# Onsager's bound, improved by the squares of the random-phase approximation: 4 electrons in 4 orbitals of para-benzyne

para-benzyne (C₆H₄, SMILES [c]1cc[c]cc1, with its heavy atoms numbered from the left). Bond lengths in Å: C1–C2, C4–C5, C1–C6 1.34; C2–C3, C5–C6 1.45. We keep 4 electrons in 4 localized RHF/6-31G* orbitals, and freeze the other 36. Filled in the mean field: 1 = π(C1–C2–C3), 2 = π(C1–C6–C5). Empty: 3 = π*(C4–C5–C6), 4 = π*(C2–C1–C6).

H = Σ h_pq E_pq + ½ Σ (pq|rs) (E_pq E_rs − δ_qr E_ps), where E_pq = a†_p↑ a_q↑ + a†_p↓ a_q↓. It is defined by these rounded integrals, in units of 5 millihartree, with h_pq = h_qp and (pq|rs) = (qp|rs) = (rs|pq). Any others are zero.
h11 = −258, h22 = −258, h33 = −159, h44 = −192, h12 = −19, h13 = 5, h14 = 5, h23 = −11, h24 = 5, h34 = 5
(11|11) = 79, (11|22) = 53, (11|33) = 49, (11|44) = 71, (22|22) = 79, (22|33) = 68, (22|44) = 71, (33|33) = 86, (33|44) = 54, (44|44) = 91
(12|12) = 6, (13|13) = 6, (14|14) = 13, (23|23) = 13, (24|24) = 13, (34|34) = 7
(11|12) = 4, (11|13) = −9, (11|14) = 6, (11|23) = 1, (11|24) = −8, (11|34) = −5, (22|12) = 4, (22|13) = 4, (22|14) = −8, (22|23) = 8, (22|24) = 6, (22|34) = 10, (33|12) = −5, (33|13) = 9, (33|14) = −1, (33|23) = −7, (33|24) = 8, (33|34) = 3, (44|12) = 12, (44|13) = −5, (44|14) = −8, (44|23) = 9, (44|24) = −8, (44|34) = 4
(12|13) = −2, (12|14) = −5, (12|23) = 4, (12|24) = −5, (12|34) = 1, (13|14) = −4, (13|23) = −3, (13|24) = 3, (13|34) = 3, (14|23) = −2, (14|24) = 4, (14|34) = −4, (23|24) = 4, (23|34) = 5, (24|34) = 5

Proved bounds are rounded outwards, the gaps between them come from the printed numbers, and a number after “at most” is rounded up. Means, estimates and other approximate numbers below are rounded one at a time, so a list of them can miss its exact total in the last digit, and one that shows as zero may just be small. The bounds and gains that are used to compare choices come from unrounded coefficients, so a proof with rounded ones can differ from them. Choices that are combined are tuned again together, so their gains do not simply add.

The aim is to bound the lowest energy E of 4 electrons from below, by writing H as nonnegative operators plus a one-electron operator. Write E12 for E_pq with p = 1 and q = 2, n1 = E11, T12 = E12 + E21 and |A|² = A†A.

## The repulsion as a sum of squares

Measure the densities from their mean-field values: δn1 = n1 − 2, δn2 = n2 − 2, δn3 = n3 and δn4 = n4. Let X_pq be δn_p for p = q and T_pq for p < q, and W = ½ Σ (pq|rs) X_pq X_rs, summed over p ≤ q and r ≤ s. Then H − W = Σ h_pq E_pq + J − S. Here J is the mean field's Hartree potential less its Hartree energy, and S = ½ Σ (pr|rq) E_pq is the self-interaction:
J = −528 + 264 n1 + 264 n2 + 234 n3 + 284 n4 + 16 T12 − 10 T13 − 4 T14 + 18 T23 − 4 T24 + 10 T34
S = 52 n1 + 55.5 n2 + 56 n3 + 62 n4 + 4.5 T12 − 2 T14 + 2 T23 − T24 + 3.5 T34

Completing the square in each X in turn (a Cholesky factorization) writes W as a sum of squares of Hermitian operators, whose weights are all positive: δn1 40, δn2 22, δn3 14, δn4 5.8, T12 0.51, T13 0.52, T14 1.2, T23 1.7, T24 0.49, T34 0.12. Dropping W, as Onsager did, leaves
H ≥ −528 − 46 n1 − 49.5 n2 + 19 n3 + 30 n4 − 7.5 T12 − 5 T13 + 3 T14 + 5 T23 + 2 T24 + 11.5 T34
A one-electron operator is least when the lowest eigenvectors of its matrix are filled with two electrons each. Its eigenvalues, rounded down, are −55.6, −40.96, 12.57 and 37.47, so E ≥ −528 − 2·55.6 − 2·40.96 = −721.12. Here and below, weights and slacks are shown rounded, but the weights' signs and the bounds on the eigenvalues were checked in exact arithmetic.

## A trial state

H is small enough to diagonalize numerically, so we use the ground state and its energy to choose a short trial state, allowing up to seven configurations and 26 determinants in all. For an upper bound, mix these configurations, where |02↑↓⟩ means a†_2↑ a†_2↓ a†_3↑ a†_4↓ acting on the vacuum, and so on:
φ1 = |2200⟩
φ2 = |2020⟩
φ3 = |0202⟩
φ4 = |2002⟩
φ5 = 2|↑↑↓↓⟩ − |↑↓↑↓⟩ − |↑↓↓↑⟩ − |↓↑↑↓⟩ − |↓↑↓↑⟩ + 2|↓↓↑↑⟩
φ6 = |02↑↓⟩ − |02↓↑⟩
φ7 = |↑↓02⟩ − |↓↑02⟩
The determinant |2200⟩ has the energy −2·258 − 2·258 + 79 + 79 + 4·53 − 2·6 = −674. By the Slater–Condon rules, the lower triangle of ⟨φi|H + 674|φj⟩ is
φ1: 0
φ2: 13, 189
φ3: 13, 0, 202
φ4: 13, 7, 6, 202
φ5: −30, −12, −12, −18, 2190
φ6: −8, 0, 50, 0, −42, 398
φ7: −8, 0, 10, 10, −48, −2, 364
Take ψ = 100 φ1 − 6 φ2 − 7 φ3 − 6 φ4 + φ5 + 3 φ6 + 3 φ7. Then ⟨ψ|H + 674|ψ⟩ = −33898 and ⟨ψ|ψ⟩ = 10169, so E ≤ −674 − 33898/10169 ≤ −677.33.

## Where the slack is

Dropping W treats every X as if it could stay at zero. But in |2200⟩ a transition density T_ia, from an orbital i to an emptier orbital a, has ⟨T_ia²⟩ = n_i − n_a, so the loss should be near ½ Σ (n_i − n_a)(ia|ia) = 6 + 13 + 13 + 13 = 45. The bounds are in fact about 43.79 apart, of which ⟨W⟩ in ψ is 39.17, and 4.62 is the one-electron operator's mean in ψ above its minimum.

## Squares that nearly vanish on the ground state

The de-excitation E_ia gives zero on the mean-field state, so a square built around it wastes little. With a little T_ia added, w E_ia + c T_ia = (w + c) E_ia + c E_ai has the form of an annihilation operator of the random-phase approximation. For any C = Σ c_pq X_pq and w > 0,
|w E_ia + C|²/w = w E_ai E_ia + ½ (T_ia C + C T_ia) + C²/w + ½ [E_ai − E_ia, C].
The two middle terms come out of W. The commutator is a one-electron operator, by [E_pq, E_rs] = δ_qr E_ps − δ_ps E_rq. The first term has to be paid for by the gap between the two orbitals' levels, which are the coefficients of n_i and n_a in the bound on H above. The operator E_ai E_ia is at most 2, and vanishes if a is empty or i is full, so for any split w = u + v with u, v ≥ 0,
2u (2 − n_i) + 2v n_a − w E_ai E_ia ≥ 0.
Subtracting this from H raises level i by 2u and lowers level a by 2v. For an estimate take C = c T_ia alone. It uses up the term ½ K T_ia² of W, where K = (ia|ia), when c + c²/w = K/2, and its commutator c (n_a − n_i) then gains c for each electron that i has more than a. The levels meet when 2w + 2c reaches their gap Δ, which gives c = KΔ/(2K + 2Δ).

| excitation i → a | K | Δ | c | w | estimated gain |
| --- | --- | --- | --- | --- | --- |
| 1 → 3 | 6 | 65 | 2.75 | 29.8 | 5.5 |
| 1 → 4 | 13 | 76 | 5.551 | 32.4 | 11.1 |
| 2 → 3 | 13 | 68.5 | 5.46 | 28.8 | 10.9 |
| 2 → 4 | 13 | 79.5 | 5.6 | 34.2 | 11.2 |

Excitations that share an orbital have to share its distance from the Fermi level, so begin with the best set that share none, leaving out any that gains under a tenth as much as the largest. That is 1 → 4 and 2 → 3, for an estimated gain of 22.0. Once T_ia² is used up, W can stay positive only if its other terms with T_ia go too. So each further X_pq enters C with about (ia|pq)/(1 + 2c/w), less whatever any other squares already take of that coupling. Since all the levels have to fit around one Fermi level, we take w and its split into u and v from a numerical optimization of every coefficient, and then tune them to suit this rule for C.

For 1 → 4 take u = 3.4 and v = 10:
13.6 − 6.8 n1 + 20 n4 − 13.4 E41E14 ≥ 0
|13.4 E14 + C14|²/13.4 ≥ 0, with C14 = 4.75 T14 + 3.5 δn1 − 4.4 δn2 − 0.8 δn3 − 4.4 δn4 − 2.8 T12 − 2.4 T13 − 0.59 T23 + 2.5 T24 − 2.2 T34
½ [E41 − E14, C14] = −4.75 n1 + 4.75 n4 − 1.25 T12 + 1.1 T13 + 3.95 T14 − 1.4 T24 − 1.2 T34

For 2 → 3 take u = 10 and v = 3.3:
40 − 20 n2 + 6.6 n3 − 13.3 E32E23 ≥ 0
|13.3 E23 + C23|²/13.3 ≥ 0, with C23 = 4.75 T23 + 0.8 δn1 + 4.4 δn2 − 4.1 δn3 + 5 δn4 + 2.2 T12 − 1.9 T13 − 0.58 T14 + 2.5 T24 + 2.8 T34
½ [E32 − E23, C23] = −4.75 n2 + 4.75 n3 + 0.95 T12 + 1.1 T13 + 4.25 T23 − 1.4 T24 + 1.25 T34

Subtract all these nonnegative operators from H. An exact Cholesky factorization confirms that what remains of W is still a sum of squares. Its terms in the T_ia² are roughly
2.3 T13² + 0.041 T14² + 0.028 T23² + 5.6 T24²
Dropping it leaves
H ≥ −581.6 − 34.45 n1 − 24.75 n2 + 7.65 n3 + 5.25 n4 − 7.2 T12 − 7.2 T13 − 0.95 T14 + 0.75 T23 + 4.8 T24 + 11.45 T34
Its eigenvalues, rounded down, are −39.26, −21.9, −4.28 and 19.12, so E ≥ −581.6 − 2·39.26 − 2·21.9 = −703.92.

The lower bound is at most 26.59 below the upper bound. Evaluating each nonnegative part in ψ shows where that slack lies.

| part | slack |
| --- | --- |
| the bound on E41E14 | 0.37 |
| the square for 1 → 4 | 2.79 |
| the bound on E32E23 | 0.29 |
| the square for 2 → 3 | 3.60 |
| what remains of W | 14.42 |
| the one-electron part | 5.11 |
| rounding of the total and of the rows above | 0.01 |

## What to add next

- A square for another excitation takes its exchange integral out of W, but competes for the same gaps.
- The bound on E_ai E_ia is loose when both electrons have moved from i to a. Squares of pair operators can put that slack to use. A plain square leaves a loss of K − 2c = K²/(K + Δ), which is roughly twice the pair's true correlation energy, so they should win back about half of that.
- Any sum q of the δn is an integer, so q(q + 1) ≥ 0 and q(q − 1) ≥ 0. Subtracting a multiple of the first spends some of W to lower those orbitals' levels, and of the second to raise them, which can leave more room for u and v.
- A leftover term in T_ia lets the one-electron part mix i and a without paying any repulsion. Centring the squares on another density adds that density's potential, which can cancel the term.

With every coefficient optimized numerically, the inequalities used so far would give about −703.56. The table has a selection of candidates. The last column is how much each candidate would add to that, optimized in the same way (computed, not proved).

| candidate | evidence | gain |
| --- | --- | --- |
| a square for 1 → 3 | what remains of W's T13² term is 4.6 in ψ, and level 3 is now 42.1 above level 1 | 6.61 |
| a square for 2 → 4 | what remains of W's T24² term is 9.7 in ψ, and level 4 is now 30.0 above level 2 | 7.99 |
| pair squares for 1 → 4 | ½ K²/(K + Δ) ≈ 0.95 | 0.88 |
| pair squares for 2 → 3 | ½ K²/(K + Δ) ≈ 1.04 | 0.89 |
| an upward shift of levels 1 and 4 | now at −34.5 and 5.3 | 0.00 |
| a downward shift of levels 2 and 3 | now at −24.8 and 7.7 | 0.00 |
| new centres | T13 has the coefficient −7.2, and level 3 is now 42.1 above level 1 | 1.53 |

Go through the best candidates in order of gain, keeping each that still adds enough to those already kept, up to three now and two more in a second and last round. What counts as enough is set afresh in each round, from its best gain and the distance to the upper bound. Take a square for 2 → 4 and a square for 1 → 3, for a bound of about −691.12.

After that the others would add: pair squares for 1 → 4, 1.30; pair squares for 2 → 3, 1.38; an upward shift of levels 1 and 4, 0.00; a downward shift of levels 2 and 3, 0.00; new centres, 2.09.

Take new centres as well, for a bound of about −689.03.

## The improved proof

Start again from Onsager's form of H, with new weights and with operators D in place of the C. The weights are found as before, and the D follow the same rule as the C. With that rule and the rounding, the proof can fall short of the optimized bound.

For 1 → 4 take u = 6 and v = 5.5:
24 − 12 n1 + 11 n4 − 11.5 E41E14 ≥ 0
|11.5 E14 + D14|²/11.5 ≥ 0, with D14 = 4.45 T14 + 3.3 δn1 − 4.3 δn2 − 0.7 δn3 − 4.1 δn4 − 2.5 T12 − 1.69 T13 − 0.68 T23 + 1.23 T24 − 2.2 T34
½ [E41 − E14, D14] = −4.45 n1 + 4.45 n4 − 0.615 T12 + 1.1 T13 + 3.7 T14 − 1.25 T24 − 0.845 T34

For 2 → 3 take u = 5.2 and v = 6.7:
20.8 − 10.4 n2 + 13.4 n3 − 11.9 E32E23 ≥ 0
|11.9 E23 + D23|²/11.9 ≥ 0, with D23 = 4.52 T23 + 0.8 δn1 + 4.1 δn2 − 4 δn3 + 5 δn4 + 2.3 T12 − 1.35 T13 − 0.71 T14 + 1.24 T24 + 2.6 T34
½ [E32 − E23, D23] = −4.52 n2 + 4.52 n3 + 0.675 T12 + 1.15 T13 + 4.05 T23 − 1.3 T24 + 0.62 T34

For 2 → 4 take u = 4.1 and v = 7.4:
16.4 − 8.2 n2 + 14.8 n4 − 11.5 E42E24 ≥ 0
|11.5 E24 + D24|²/11.5 ≥ 0, with D24 = 4.43 T24 − 4.4 δn1 + 3.2 δn2 + 4.5 δn3 − 4.3 δn4 − 2.7 T12 + 1.39 T13 + 1.23 T14 + 1.2 T23 + 2.6 T34
½ [E42 − E24, D24] = −4.43 n2 + 4.43 n4 − 0.615 T12 − 1.35 T14 − 1.3 T23 + 3.75 T24 + 0.6 T34

For 1 → 3 take u = 3.4 and v = 2.7:
13.6 − 6.8 n1 + 5.4 n3 − 6.1 E31E13 ≥ 0
|6.1 E13 + D13|²/6.1 ≥ 0, with D13 = 1.85 T13 − 4.2 δn1 + 1.8 δn2 + 4.2 δn3 − 2.5 δn4 − T12 − 0.9 T14 − 0.69 T23 + 0.74 T24 + 1.4 T34
½ [E31 − E13, D13] = −1.85 n1 + 1.85 n3 + 0.345 T12 − 4.2 T13 − 0.7 T14 − 0.5 T23 − 0.45 T34

To recentre, replace each X by X − x in the D and in what remains of W, and each E_ia in its square by E_ia − x_ia/2. These squares stay nonnegative, and the commutators don't change. The x are tuned numerically along with the weights, and x_ia tends to have the opposite sign to the leftover coefficient of T_ia:
−0.08 for δn1, −0.08 for δn2, 0.08 for δn3, 0.08 for δn4, 0.18 for T12, 0.16 for T13, −0.04 for T14, −0.14 for T23, 0.04 for T24, −0.16 for T34
The old squares minus the new ones is linear in the X, and joins the one-electron part. It is Σ (pq|rs) x_pq (X_rs − ½ x_rs) + ½ Σ w x_ia (T_ia − ½ x_ia). That comes to
2.97765 − 1.58 n1 − 0.24 n2 + 3.24 n3 − 0.3 n4 − 0.04 T12 + 2.028 T13 − 1.77 T14 − 3.533 T23 − 1.03 T24 − 0.64 T34

Subtract all these nonnegative operators from H. An exact Cholesky factorization confirms that what remains of W is still a sum of squares. Its terms in the T_ia² are roughly
0.019 T13² + 0.021 T14² + 0.020 T23² + 0.013 T24²
Dropping it leaves
H ≥ −599.82235 − 22.48 n1 − 22.19 n2 − 2.93 n3 − 4.98 n4 − 7.33 T12 − 1.022 T13 − 0.42 T14 − 0.783 T23 − 0.23 T24 + 10.935 T34
Its eigenvalues, rounded down, are −29.73, −15.01, −14.92 and 7.07, so E ≥ −599.82235 − 2·29.73 − 2·15.01 = −689.30235.

The lower bound is at most 11.98 below the upper bound. Evaluating each nonnegative part in ψ shows where that slack lies.

| part | slack |
| --- | --- |
| the bound on E41E14 | 0.28 |
| the square for 1 → 4 | 2.33 |
| the bound on E32E23 | 0.21 |
| the square for 2 → 3 | 3.08 |
| the bound on E42E24 | 0.36 |
| the square for 2 → 4 | 2.55 |
| the bound on E31E13 | 0.14 |
| the square for 1 → 3 | 1.61 |
| what remains of W | 0.65 |
| the one-electron part | 0.76 |
| rounding of the total and of the rows above | 0.01 |

## Result

So, rounding outwards, −689.31 ≤ E ≤ −677.33 is proved for this Hamiltonian. The window is 11.98 wide (about 60 millihartree), against the 3.33 by which the upper bound lies below the mean-field determinant. Diagonalizing in floating point gives E ≈ −678.23, which isn't part of the proof.